Quantum bond vibrations in the dication of biphenylene, C₁₂H₈²⁺

In a Su–Schrieffer–Heeger model without Coulomb terms, 10 π electrons in all, each of spin ½, move on 12 carbon atoms, bonded along 1–2–3–4–5–6–1, 4–12–7–8–9–10–11–12, 5–7. The one-electron matrix h has −t on each of the 14 bonds, and each t is the coordinate of its own untruncated oscillator, with the potential (t − 1)²/κ and the quantum ω. In units of an unstrained bond's hopping, κ = 0.4 and ω = 0.1. Enclose the ground energy E, counted from the free oscillators' zero-point energy.

Bounds are rounded outwards (lower ones down, upper ones up), and both terms of a bond's energy are rounded so as to lower it. The tables' gaps come from the printed numbers.

At t = 1, det(x + h) = (x³ + x² − 2x − 1)(x³ − x² − 2x + 1)(x³ + 3x² − 3)(x³ − 3x² + 3). The occupied Hückel levels are −2.532, −1.802, −1.347, −1.247, −0.879, which before rounding give −15.615. A Lewis structure that doubles 1–6, 2–3, 4–12, 5–7, 8–9, at t = 1.4, gives E ≤ −5·2.4 = −12.

At any geometry the electrons' energy is at least −tr|X| − 2μ, with X = h − μ, and tr|X| ≤ tr(A + XA⁻¹X)/2 for every matrix A > 0. That is quadratic in the t's, so H lies above a set of softened harmonic oscillators. For μ = 0 and a diagonal A, each atom adds −A/2. A bond gains −ct², with c the mean of 1/A on its two atoms, and its ground energy is −c/(1 − κc) + (ω/2)(√(1 − κc) − 1).
A = 1.9, as in McClelland's bound, gives E ≥ −12·0.95 − 14(0.6667 + 0.0056) = −20.8122. Better, take A = 1.8 on the eight atoms with two bonds and 2.2 on the four atoms with three bonds:
six bonds of type 2–2: c = 5/9, 1 − κc = 7/9, energy −0.7143 − 0.006
four bonds of type 2–3: c = 50/99, 1 − κc = 79/99, energy −0.633 − 0.0054
four bonds of type 3–3: c = 5/11, 1 − κc = 9/11, energy −0.5556 − 0.0048
So E ≥ −(8·1.8 + 4·2.2)/2 − 6·0.7203 − 4·0.6384 − 4·0.5604 = −20.717.

From above, relaxing the bonds to t = 1 + κp, with p the bond order, moves the levels to −3.03, −2.24, −1.64, −1.60, −1.14, at an elastic cost of 1.850. From the unrounded levels, that determinant gives E ≤ −17.461, and mixing in states with one phonon and one electron–hole pair gives E ≤ −17.497 (20 ms). The unrounded levels' HOMO–LUMO gap goes from 0.434 to 0.689. The tables give upper minus lower bound relative to the upper bound's gain over Hückel, here 1.882. The choice A = |X|, with μ at the Fermi level, makes the inequality exact at one geometry. At the relaxed one its diagonal is 1.68, 1.68, 1.67, 1.88, 1.88, 1.67, 1.88, 1.67, 1.68, 1.68, 1.67, 1.88. The first two rows are worked above, and each later bound is a separate certificate with a full matrix A.
A | E ≥ | gap
a number | −20.8122 | 176%
by number of bonds | −20.717 | 171%
|X| with every t ≈ 1.22 | −17.752 | 14%
|X| at the relaxed geometry | −17.622 | 6.6%
optimized (20 ms) | −17.618 | 6.4%

At the relaxed geometry the comparison potential touches the true one and is convex, so for classical nuclei that geometry is the global minimum (to 10⁻⁶ in energy). The optimized A leaves frequencies of 0.69, 0.71, 0.71, 0.73, 0.75, 0.77, 0.77, 0.78, 0.80, 0.81, 0.84, 0.85, 0.85, 0.90 times ω. Against the determinant it loses 0.157, 2.8% of that in the potential's minimum and 97.2% in zero-point energy, while the phonon admixture gains 0.036. Uncertified:
bonds | Hückel p | relaxed t | mean t in the lower bound
1–2, 9–10 | 0.52 | 1.20 | 1.21
1–6, 2–3, 8–9, 10–11 | 0.72 | 1.29 | 1.28
3–4, 5–6, 7–8, 11–12 | 0.56 | 1.22 | 1.22
4–5, 7–12 | 0.29 | 1.11 | 1.12
4–12, 5–7 | 0.53 | 1.22 | 1.21

one change | range of relaxed t | E ≥, relaxed A | E ≥, optimized A | E ≤ | gap
ω = 0.03 | as above | −17.510 | −17.509 | −17.472 | 2.0%
ω = 0.3 | as above | −17.943 | −17.907 | −17.556 | 18%
ω = 0.5 | as above | −18.264 | −18.174 | −17.604 | 29%
ω = 1 | as above | −19.067 | −18.780 | −17.696 | 52%
κ = 0.1 | 1.03 to 1.07 | −16.123 | −16.122 | −16.086 | 7.6%
κ = 0.2 | 1.06 to 1.14 | −16.626 | −16.624 | −16.557 | 7.1%
κ = 0.3 | 1.09 to 1.22 | −17.125 | −17.122 | −17.027 | 6.7%
κ = 1.2 | 1.33 to 1.90 | unstable | −21.546 | −21.249 | 5.3%
κ = 1.5 | 1.41 to 2.13 | unstable | −23.026 | −22.656 | 5.3%